Sturmian bounds for H₆⁵⁺ as a piece of the body-centred cubic lattice

Nuclei 1–6, each of charge 1, are fixed at (0,2,1), (1,1,0), (1,1,2), (2,0,1), (2,2,3) and (3,3,2), in units of 1.5/√3. An electron in ℝ³, at distances r₁, …, r₆ from them, has H = −½Δ − 1/r₁ − … − 1/r₆ in atomic units. We enclose its ground energy E.

Bounds are rounded outwards (lower ones down, upper ones up), and the ratios Mv/v up for E's lower bound and down for its upper one. Gaps and percentages of −E come from the printed bounds.

The point group Cs makes the sites within {1,4} equivalent. The table gives the distances Rᵢⱼ, the potential of the other charges Zⱼ, and ⟨H⟩ (rounded up) in each nucleus's own 1s orbital. Distances, overlaps and matrices are shown rounded, but used unrounded.
site | to 1 | to 2 | to 3 | to 4 | to 5 | to 6 | Σ Zⱼ/Rᵢⱼ | 1s energy
1 | 0 | 1.5 | 1.5 | 2.45 | 2.45 | 2.87 | 2.50 | −2.80
2 | 1.5 | 0 | 1.73 | 1.5 | 2.87 | 3 | 2.59 | −2.86
3 | 1.5 | 1.73 | 0 | 1.5 | 1.5 | 2.45 | 2.99 | −3.17
5 | 2.45 | 2.87 | 1.5 | 2.45 | 0 | 1.5 | 2.50 | −2.80
6 | 2.87 | 3 | 2.45 | 2.87 | 1.5 | 0 | 2.10 | −2.49
Site 3 gives E ≤ −3.17, and merging all 6 units of charge gives E ≥ −18.

In the inner product of −½Δ + k²/2, k/rᵢ = Σₙ Pᵢₙ/n, where Pᵢₙ projects on the n² Sturmians of shell n about site i (hydrogen orbitals, all with exponent k). So H ≥ −k²/2 exactly when K = Σ ZᵢPᵢₙ/n is at most k (Birman–Schwinger). Past shell N, replacing 1/n by 1/(N+1) raises K and gives a lower bound on E, while replacing it by 0 gives an upper bound. As Σₙ Pᵢₙ = 1, either leaves a finite matrix.

For N = 1, K ≤ 3 + ½Σ ZᵢPᵢ₁, and that sum's nonzero eigenvalues are those of Mᵢⱼ = S(Rᵢⱼ)Zⱼ, with the overlap S(R) = (1+kR)e^(−kR). For a positive v, the top one lies between the least and greatest (Mv)ᵢ/vᵢ (Collatz–Wielandt). At k = 3.6, S(1.5) = 0.029, S(1.73) = 0.014, S(2.45) = 0.0015 and the rest are under 0.0005. Here are M, with its columns summed over equivalent sites, and a v:
M | 1,4 | 2 | 3 | 5 | 6 | v | Mv/v
1 | 1.001 | 0.029 | 0.029 | 0.001 | <0.001 | 1 | 1.062
2 | 0.058 | 1 | 0.014 | <0.001 | <0.001 | 1 | 1.073
3 | 0.058 | 0.014 | 1 | 0.029 | 0.001 | 1 | 1.103
5 | 0.003 | <0.001 | 0.029 | 1 | 0.029 | 1 | 1.062
6 | 0.001 | <0.001 | 0.001 | 0.029 | 1 | 1 | 1.032
So K ≤ 3 + 1.103/2 ≤ 3.6, and E ≥ −6.48.
For the upper bound, K ≥ Σ ZᵢPᵢ₁. At k = 1.75, S(1.5) = 0.263, S(1.73) = 0.195, S(2.45) = 0.073, S(2.87) = 0.040 and S(3) = 0.033. Here are M, with its columns summed over equivalent sites, and a v:
M | 1,4 | 2 | 3 | 5 | 6 | v | Mv/v
1 | 1.073 | 0.263 | 0.263 | 0.073 | 0.040 | 7 | 1.757
2 | 0.525 | 1 | 0.195 | 0.040 | 0.033 | 7 | 1.827
3 | 0.525 | 0.195 | 1 | 0.263 | 0.073 | 9 | 1.767
5 | 0.145 | 0.040 | 0.263 | 1 | 0.263 | 6 | 1.784
6 | 0.079 | 0.033 | 0.073 | 0.263 | 1 | 4 | 1.753
So K reaches 1.753 ≥ 1.75, and E ≤ −1.53125.

More shells, with k tuned, give these bounds in interval arithmetic. Only functions invariant under Cs are needed, as the ground state is positive.
N | functions | tail 6/(N+1) | lower | upper | gap/(−E) | time
1 | 5 | 3 | −6.27 | −1.55 | 132% | 20 ms
2 | 21 | 2 | −4.13 | −2.42 | 48% | 20 ms
3 | 54 | 3/2 | −3.70 | −3.09 | 17% | 20 ms
4 | 110 | 6/5 | −3.62 | −3.42 | 5.6% | 30 ms
6 | 315 | 6/7 | −3.587 | −3.555 | 0.90% | 90 ms
8 | 684 | 2/3 | −3.581 | −3.567 | 0.39% | 0.4 s
11 | 1650 | 1/2 | −3.5776 | −3.5720 | 0.16% | 2.5 s
From N = 6 to 11 the gap falls like N^−2.9. The upper bound passes site 3's −3.17 by N = 4. An uncertified Ritz calculation in 294 Gaussians gives −3.5755.

A cut only misprices the weight beyond it. Here, uncertified, are the N = 11 trial state's weights ⟨Pᵢₙ⟩ in percent, the Gaussians' ⟨1/rᵢ⟩ = −∂E/∂Zᵢ, and the same derivative of the N = 2 lower bound.
site | n=1 | 2 | 3 | 4 | 5 | 6 | n>6 | ⟨1/rᵢ⟩ | at N=2
1 | 13.2 | 29.5 | 35.7 | 16.7 | 2.5 | 0.8 | 1.6 | 0.741 | 1.08
2 | 15.6 | 30.8 | 33.1 | 14.7 | 2.9 | 1.2 | 1.7 | 0.773 | 1.16
3 | 39.4 | 39.4 | 16.6 | 3.0 | 0.7 | 0.2 | 0.7 | 1.09 | 1.38
5 | 8.5 | 20.4 | 32.1 | 26.1 | 8.9 | 1.7 | 2.3 | 0.632 | 0.910
6 | 1.7 | 7.3 | 21.0 | 33.0 | 25.1 | 7.2 | 4.7 | 0.452 | 0.785
So ⟨−½Δ⟩ ≈ −3.576 + 2×0.741 + 0.773 + 1.09 + 0.632 + 0.452 ≈ 0.85. Cutting only some sites from 8 shells to 2 drops the lower bound from −3.581 to −3.740 for {6} (4.5% of −E), −3.676 for {1,4} (2.7%), −3.665 for {5} (2.4%), −3.627 for {2} (1.3%) and −3.593 for {3} (0.34%).

Taking one nucleus away, with the others fixed, releases its repulsion less the rise in E:
removed | N | new E | repulsion lost | net energy released
1 | 8 | [−2.948, −2.935] | [2.4979, 2.4980] | [1.855, 1.874]
2 | 10 | [−2.9401, −2.9338] | [2.5921, 2.5922] | [1.948, 1.961]
3 | 10 | [−2.6947, −2.6875] | [2.9855, 2.9856] | [2.095, 2.109]
5 | 10 | [−3.0356, −3.0291] | [2.4979, 2.4980] | [1.949, 1.962]
6 | 10 | [−3.1543, −3.1488] | [2.1045, 2.1046] | [1.675, 1.687]
Losing nucleus 3 provably releases most among these.